Bose–Hubbard model on the trellis lattice at filling 1/2

Each site of the infinite trellis lattice (the 3.3.3.4.4 tiling, of ladders joined by zigzag bonds) holds any number of bosons, n = b†b. A site has 2 leg bonds, 1 rung bond and 2 zigzag bonds.
H = −Σ_leg K_ij − Σ_rung K_ij − ½ Σ_zigzag K_ij + Σ u_i, with K_ij = b_i†b_j + h.c. and u = 4n(n − 1).
Bound e, the lowest energy per site at mean density ⟨n⟩ = 1/2.

Bounds and percentage ranges are rounded outwards (lower ends down, upper ends up). Gaps and other percentages come from the printed numbers.

Anderson's bound writes H as a sum of overlapping cluster Hamiltonians h, each at least its lowest level. A chemical potential handles the density: replacing u by v = u + n shifts e by 0.5. Each h conserves N = Σ n, so small N can be diagonalized (levels at or near the minimum are rounded down, to certified floors). For the tail of large N, h is bounded by a sum of one-site floors, since ±K_ij ≤ n_i + n_j.
A leg bond has h = −K₁₂ + ¼(v₁ + v₂). On |1, 1⟩, |2, 0⟩ (symmetrized) it is [1/2, −2; −2, 5/2]. For N = 0…2 the lowest levels are 0, −0.7501, −0.736. For whole n the floor is n² − 1.75n ≥ n − 1.75 on each end, so h ≥ N − 3.5, which is at least −0.5 from N = 3 on.
A rung bond has the same h as a leg bond.
A zigzag bond has 1/2 times the h of a leg bond.
So e ≥ −0.5 − 0.7501 + 1/2 × (−0.7501) − 0.3751 ≥ −2.001.

For the star of bonds around a site, let h be 0.55u + 1.03n at the centre, plus the mean of 0.23u + 0.59n − K over its 2 leg neighbours, plus 0.11u + 0.3n − 0.5K for its rung neighbour, plus the mean of 0.11u + 0.32n − 0.5K over its 2 zigzag neighbours. For N = 0…8 the lowest levels are 0, −0.358, −0.487, −0.4914, −0.396, −0.196, 0.133, 0.59, 1.169. For whole n the floor is 2.2n² − 3.17n ≥ 0.7n − 1.67 on the centre, 0.46n² − 0.665n ≥ 0.7n − 0.905 on each of 2 tips, 0.44n² − 0.64n ≥ 0.7n − 0.92 on one tip and 0.22n² − 0.31n ≥ 0.7n − 1.14 on each of 2 tips, so h ≥ 0.7N − 6.68, which is at least −0.38 from N = 9 on. The stars add up to H with u replaced by u + 2.24n, so e ≥ −1.12 − 0.4914 ≥ −1.612.

Trial states bound e from above. The best Gutzwiller product of one-site states that was found has probabilities P(0), P(1), … ≈ 0.537, 0.427, 0.035, 0.001, <0.001, … with |⟨b⟩| = 0.66. From its unrounded amplitudes, on-site energy 0.3004 and hopping −1.7503 give e ≤ −1.449. Products of clusters of 2 sites, holding all the rung bonds, give −1.459. Those of 3 sites, holding 2/3 of the leg bonds, give −1.463. Those of 4 sites, holding 1/2 of the leg bonds and all the rung bonds, give −1.472.

In the table, a cluster's bonds first have equal weights within a class, each with its share of its ends. Then each u, n and bond gets its own weight. The chemical potential is optimized for every entry. Sectors up to the listed N (lower for a row's smaller clusters) are certified one by one, on symmetric states, which hold the lowest level by Perron–Frobenius. A star's rim is the bonds among its tips. Gaps from the reweighted bounds to −1.472 are relative to T = 1.75, the size of the hopping energy in the cluster product.
clusters | sites | N ≤ | states in the largest sector | e ≥ (equal) | e ≥ (reweighted) | gap | seconds
bonds | 2, 2, 2 | 24 | 13 | −2.001 | −2.001 | 30% | 0.2
triangles + rung bonds | 3, 2 | 5 | 12 | −1.803 | −1.769 | 17% | 0.09
4-rings + zigzag bonds | 4, 2 | 6 | 24 | −1.794 | −1.765 | 17% | 0.07
two triangles on one bond + rung bonds | 4, 2 | 6 | 44 | −1.793 | −1.762 | 17% | 0.1
stars | 6 | 9 | 728 | −1.613 | −1.612 | 8.0% | 0.4
stars with their rims | 6 | 9 | 1036 | −1.629 | −1.612 | 8.0% | 0.7

For the stars, leaving the weights of n or of u unoptimized gives −1.612 or −1.613. With all weights free, also making equivalent sites agree on every P(n) up to n = 4 adds nothing visible. At the reweighted optimum (−1.612) the 6-site cluster has N = 3, and P(n) ≈ 0.527, 0.446, 0.027, <0.001, … on a site of degree 5, against 0.534, 0.432, 0.033, 0.001, <0.001, … in the cluster product. Thus −1.612 ≤ e ≤ −1.472, and the Gutzwiller bound is too high by 1.3% to 9.4% of T.

With the hopping scaled by s, using reweighted stars:
s | e ≥ | Gutzwiller e ≤ | its largest |⟨b⟩|
1/4 | −0.340 | −0.282 | 0.56
1/2 | −0.734 | −0.628 | 0.61
3/4 | −1.162 | −1.023 | 0.64
5/4 | −2.075 | −1.895 | 0.67
3/2 | −2.547 | −2.354 | 0.68
2 | −3.506 | −3.294 | 0.69
As e is concave in s, the true hopping energy at s = 1 is at least (−3.506 + 1.472)/1 = −2.034 and at most (−1.472 + 0.34)/0.75 < −1.509.